12 repelling beads joined by 11 springs into a tree

Classical beads a to l move in a plane. Each of the springs ab, bc, bk, bl, cd, cf, ch, ci, cj, de, fg has the energy r²/2, and each of the 66 pairs of beads adds 1/r, r being their distance. Springs can cross. Enclose the lowest energy E₀.

Bounds are rounded outwards (lower ones down, upper ones up), the best c down, and energies in other dimensions up. Unless stated otherwise, gaps come from the printed bounds.

For any w > 0, 1/r ≥ m(w) − wr²/2 with m = (3/2)w^(1/3), and equality at w = 1/r³. Giving each pair a weight w leaves Σ m(w) plus a quadratic form in the positions, with the matrix Ω = L − L(w), where L is the springs' graph Laplacian and L(w) that of the weights. So Ω ⪰ 0 proves E₀ ≥ Σ m(w).

Equal weights. The degrees are 1, 4, 6, 2, 1, 2, 1, 1, 1, 1, 1, 1, and det(λ − L) = λ(λ − 1)⁴(λ² − 3λ + 1)(λ⁵ − 15λ⁴ + 73λ³ − 132λ² + 76λ − 12). Its lowest nonzero root, 0.25754, must cover the eigenvalue 12w of L(w), so w = 0.02146 (rounded down) and E₀ ≥ 27.51.

Paths. There are 11, 23, 25, 7 pairs at graph distances D = 1, 2, 3, 4. Try w = c/D³. By Cauchy–Schwarz a pair's r² is at most D times the sum of r² along a shortest path, so it loads each spring there by c/D², shared equally among such paths. The loads, divided by c, are
bc: 1 + 8/4 + 17/9 + 6/16 = 5.2639
cd cf: 1 + 6/4 + 9/9 + 4/16 = 3.75
ch ci cj: 1 + 5/4 + 5/9 = 2.8056
ab bk bl: 1 + 3/4 + 5/9 + 2/16 = 2.4306
de fg: 1 + 1/4 + 5/9 + 4/16 = 2.0556
Loads up to 1 keep Ω ⪰ 0, so c ≈ 0.1900. The unrounded c gives m ≈ 0.8623, 0.4311, 0.2874, 0.2156 and E₀ ≥ 28.09. Testing Ω directly allows c = 0.3132, for 33.19.

Free weights. E is convex in the Gram matrix of the beads, so its minimum in 11 dimensions is easy to find, and its unrounded distances give the best w, here rounded down.
pairs | D | r | w | m | r in 2D
ab bk bl | 1 | 1.340 | 0.415 | 1.1189 | 1.32–1.42
bc | 1 | 2.163 | 0.0988 | 0.6934 | 2.34
cd cf | 1 | 1.727 | 0.194 | 0.8683 | 1.89
ch ci cj | 1 | 1.392 | 0.37 | 1.0769 | 1.21–1.27
de fg | 1 | 1.241 | 0.522 | 1.2078 | 1.25
ac ck cl | 2 | 3.139 | 0.0323 | 0.4777 | 3.11–3.76
ak al kl | 2 | 1.884 | 0.149 | 0.7952 | 1.51–2.42
bd bf | 2 | 3.320 | 0.0273 | 0.4517 | 3.75
bh bi bj | 2 | 2.793 | 0.0458 | 0.5367 | 2.13–3.62
ce cg | 2 | 2.967 | 0.0382 | 0.5052 | 3.14
df | 2 | 2.686 | 0.0516 | 0.5584 | 3.11
dh di dj fh fi fj | 2 | 2.323 | 0.0797 | 0.6455 | 1.57–3.09
hi hj ij | 2 | 2.127 | 0.103 | 0.7031 | 2.10–2.20
ad af dk dl fk fl | 3 | 4.174 | 0.0137 | 0.3589 | 3.94–5.07
ah ai aj hk hl ik il jk jl | 3 | 3.661 | 0.0203 | 0.4092 | 2.35–5.03
be bg | 3 | 4.405 | 0.0116 | 0.3396 | 4.87
dg ef | 3 | 3.732 | 0.0192 | 0.4017 | 4.19
eh ei ej gh gi gj | 3 | 3.392 | 0.0256 | 0.4421 | 2.63–4.34
ae ag ek el gk gl | 4 | 5.171 | 0.00723 | 0.2900 | 4.86–6.12
eg | 4 | 4.612 | 0.0101 | 0.3242 | 5.14
Ω has the diagonal 0.152, 2.441, 4.23, 0.906, 0.3, 0.906, 0.3, 0.107, 0.107, 0.107, 0.152, 0.152, and exact elimination finds only the positive pivots 0.152, 0.189, 1.02, 0.646, 0.003, 0.150, 0.0007, 0.003, 0.002, 0.001, 0.001. So E₀ ≥ 37.35. Weights of 14 digits (0.01 s) give 37.38, and with the best of 150 descents in 2D,
37.38 ≤ E₀ ≤ 38.67.

Relative to the upper bound, the gap is 29% with equal weights, 27% with paths, 14% with the best c and 3.3% with free weights. The relaxed optimum spans 7 dimensions (numerically), with Σx² = 34.0, 14.2, 4.04, 2.26, 2.26, 1.77, 1.77 along its principal axes. The trial has Σx² = 44.0, 23.4. Of the gap, from unrounded values, 0.4% is the quadratic form Ω, and the tangents lose 99.6%, led by the rows of dh (34.1%), ah (17.7%) and eh (11.7%). The best energies found in 1D (47.93) and in 3D (37.72) obey the same bound.